Casimir bounds for a Heisenberg magnet on a graph of six sites and twelve bonds

Site i has spin sᵢ and spin vector Sᵢ (ħ = 1). Enclose the lowest eigenvalue E₀ of
  (a) H = S₁·S₂ + S₁·S₃ + S₁·S₄ + S₂·S₃ + S₂·S₄ + S₂·S₅ + S₂·S₆ + S₃·S₄ + S₃·S₅ + S₃·S₆ + S₄·S₅ + S₄·S₆, with spin 3/2 on sites 1, 5 and 6; 1/2 on sites 2, 3 and 4
  (b) H = S₁·S₂ + S₁·S₃ + S₁·S₄ + S₂·S₃ + S₂·S₄ + S₂·S₅ + S₂·S₆ + S₃·S₄ + S₃·S₅ + S₃·S₆ + S₄·S₅ + S₄·S₆, with all spins 1/2

(a) Giving each term its own lowest eigenvalue, E₀ ≥ −27/2. Larger blocks can do better, and the addition of angular momenta solves some of them.

If the spins of two groups of sites add up to p ≥ q, the scalar product of their spin vectors is at least −q(p + 1). Allowing stars (a site with some of its neighbours), write H as the sum of the left sides in
  (1/2)S₂·(S₁ + S₅ + S₆) ≥ −(1/2)·(1/2)·(11/2) = −11/8
  (1/2)S₂·(S₁ + S₃ + S₄ + S₅ + S₆) ≥ −(1/2)·(1/2)·(13/2) = −13/8
  (1/2)S₃·(S₁ + S₅ + S₆) ≥ −11/8
  (1/2)S₃·(S₁ + S₂ + S₄ + S₅ + S₆) ≥ −13/8
  (1/2)S₄·(S₁ + S₅ + S₆) ≥ −11/8
  (1/2)S₄·(S₁ + S₂ + S₃ + S₅ + S₆) ≥ −13/8
The shared terms add up: 1/2 + 1/2 = 1 for S₁·S₂, S₂·S₅, S₂·S₆, S₂·S₃, S₂·S₄, S₁·S₃, S₃·S₅, S₃·S₆, S₃·S₄, S₁·S₄, S₄·S₅, S₄·S₆. So E₀ ≥ −9.

Over all pairs of a group with total spin S, Σ Sᵢ·Sⱼ = [S(S+1) − Σ sᵢ(sᵢ+1)]/2. Allowing fully connected groups, write H as the sum of the left sides in
  (2/3)S₂·(S₁ + S₅ + S₆) ≥ −(2/3)·(1/2)·(11/2) = −11/6
  (2/3)S₃·(S₁ + S₅ + S₆) ≥ −11/6
  (2/3)S₄·(S₁ + S₅ + S₆) ≥ −11/6
  (1/3)[S₁·S₂ + S₁·S₃ + S₁·S₄ + S₂·S₃ + S₂·S₄ + S₃·S₄] ≥ (1/3)(0 − 15/4 − 3·(3/4))/2 = −1
  (1/3)[S₂·S₃ + S₂·S₄ + S₂·S₅ + S₃·S₄ + S₃·S₅ + S₄·S₅] ≥ (1/3)(0 − 3·(3/4) − 15/4)/2 = −1
  (1/3)[S₂·S₃ + S₂·S₄ + S₂·S₆ + S₃·S₄ + S₃·S₆ + S₄·S₆] ≥ −1
Here 2/3 + 1/3 = 1 for S₁·S₂, S₂·S₅, S₂·S₆, S₁·S₃, S₃·S₅, S₃·S₆, S₁·S₄, S₄·S₅, S₄·S₆; 1/3 + 1/3 + 1/3 = 1 for S₂·S₃, S₂·S₄, S₃·S₄. So E₀ ≥ −17/2 = −8.5. Allowing bipartite blocks (two groups with every bond between them) gains nothing.

For an upper bound, take the state with
  S₁ + S₅ + S₆ (spin 9/2) and S₂ + S₃ + S₄ (spin 3/2) coupled to spin 3 up, with scalar product −33/4 and ⟨S₁ᶻ⟩ = ⟨S₅ᶻ⟩ = ⟨S₆ᶻ⟩ = 11/8, ⟨S₂ᶻ⟩ = ⟨S₃ᶻ⟩ = ⟨S₄ᶻ⟩ = −3/8
In a group of sites at its largest spin p, Sᵢ acts as sᵢ/p times the group's spin, and an inner bond gives sᵢsⱼ. The moments follow from a rule: if spins p and q are coupled to total spin S with Sᶻ = S, the first has the mean z component [S(S+1) + p(p+1) − q(q+1)]/(2S + 2). This gives ⟨H⟩ = −11/12 − 11/12 − 11/12 + 1/4 + 1/4 − 11/12 − 11/12 + 1/4 − 11/12 − 11/12 − 11/12 − 11/12 = −15/2 = −7.5.

Hence −8.5 ≤ E₀ ≤ −7.5, a gap of 13% of the trial energy's depth below the spectrum's mean (at 0). Numerically (uncertified) E₀ ≈ −7.5000, so the lower bound has all of the slack.

(b) Term by term, E₀ ≥ −9.

Allowing stars, write H as the sum of the left sides in
  (1/2)S₂·(S₁ + S₅ + S₆) ≥ −(1/2)·(1/2)·(5/2) = −5/8
  (1/2)S₂·(S₁ + S₃ + S₄ + S₅ + S₆) ≥ −(1/2)·(1/2)·(7/2) = −7/8
  (1/2)S₃·(S₁ + S₅ + S₆) ≥ −5/8
  (1/2)S₃·(S₁ + S₂ + S₄ + S₅ + S₆) ≥ −7/8
  (1/2)S₄·(S₁ + S₅ + S₆) ≥ −5/8
  (1/2)S₄·(S₁ + S₂ + S₃ + S₅ + S₆) ≥ −7/8
Here 1/2 + 1/2 = 1 for S₁·S₂, S₂·S₅, S₂·S₆, S₂·S₃, S₂·S₄, S₁·S₃, S₃·S₅, S₃·S₆, S₃·S₄, S₁·S₄, S₄·S₅, S₄·S₆. So E₀ ≥ −9/2 = −4.5.

Allowing fully connected groups, write H as the sum of the left sides in
  S₅·(S₂ + S₃ + S₄) ≥ −(1/2)·(5/2) = −5/4
  (1/2)[S₁·S₂ + S₁·S₃ + S₂·S₃] ≥ (1/2)(3/4 − 3·(3/4))/2 = −3/8
  (1/2)[S₁·S₂ + S₁·S₄ + S₂·S₄] ≥ −3/8
  (1/2)[S₁·S₃ + S₁·S₄ + S₃·S₄] ≥ −3/8
  (1/2)[S₂·S₃ + S₂·S₆ + S₃·S₆] ≥ −3/8
  (1/2)[S₂·S₄ + S₂·S₆ + S₄·S₆] ≥ −3/8
  (1/2)[S₃·S₄ + S₃·S₆ + S₄·S₆] ≥ −3/8
Here 1/2 + 1/2 = 1 for S₁·S₂, S₁·S₃, S₂·S₃, S₁·S₄, S₂·S₄, S₃·S₄, S₂·S₆, S₃·S₆, S₄·S₆. So E₀ ≥ −7/2 = −3.5. Allowing bipartite blocks gains nothing.

For an upper bound, take the state with
  S₂ + S₃ + S₄ (spin 3/2) and S₁ + S₅ + S₆ (spin 3/2) coupled to spin 0, with scalar product −15/4
This gives ⟨H⟩ = −5/12 − 5/12 − 5/12 + 1/4 + 1/4 − 5/12 − 5/12 + 1/4 − 5/12 − 5/12 − 5/12 − 5/12 = −3.

Hence −3.5 ≤ E₀ ≤ −3, a gap of 17% of the trial energy's depth below the spectrum's mean (at 0). Numerically E₀ ≈ −3.0000, so the lower bound has all of the slack.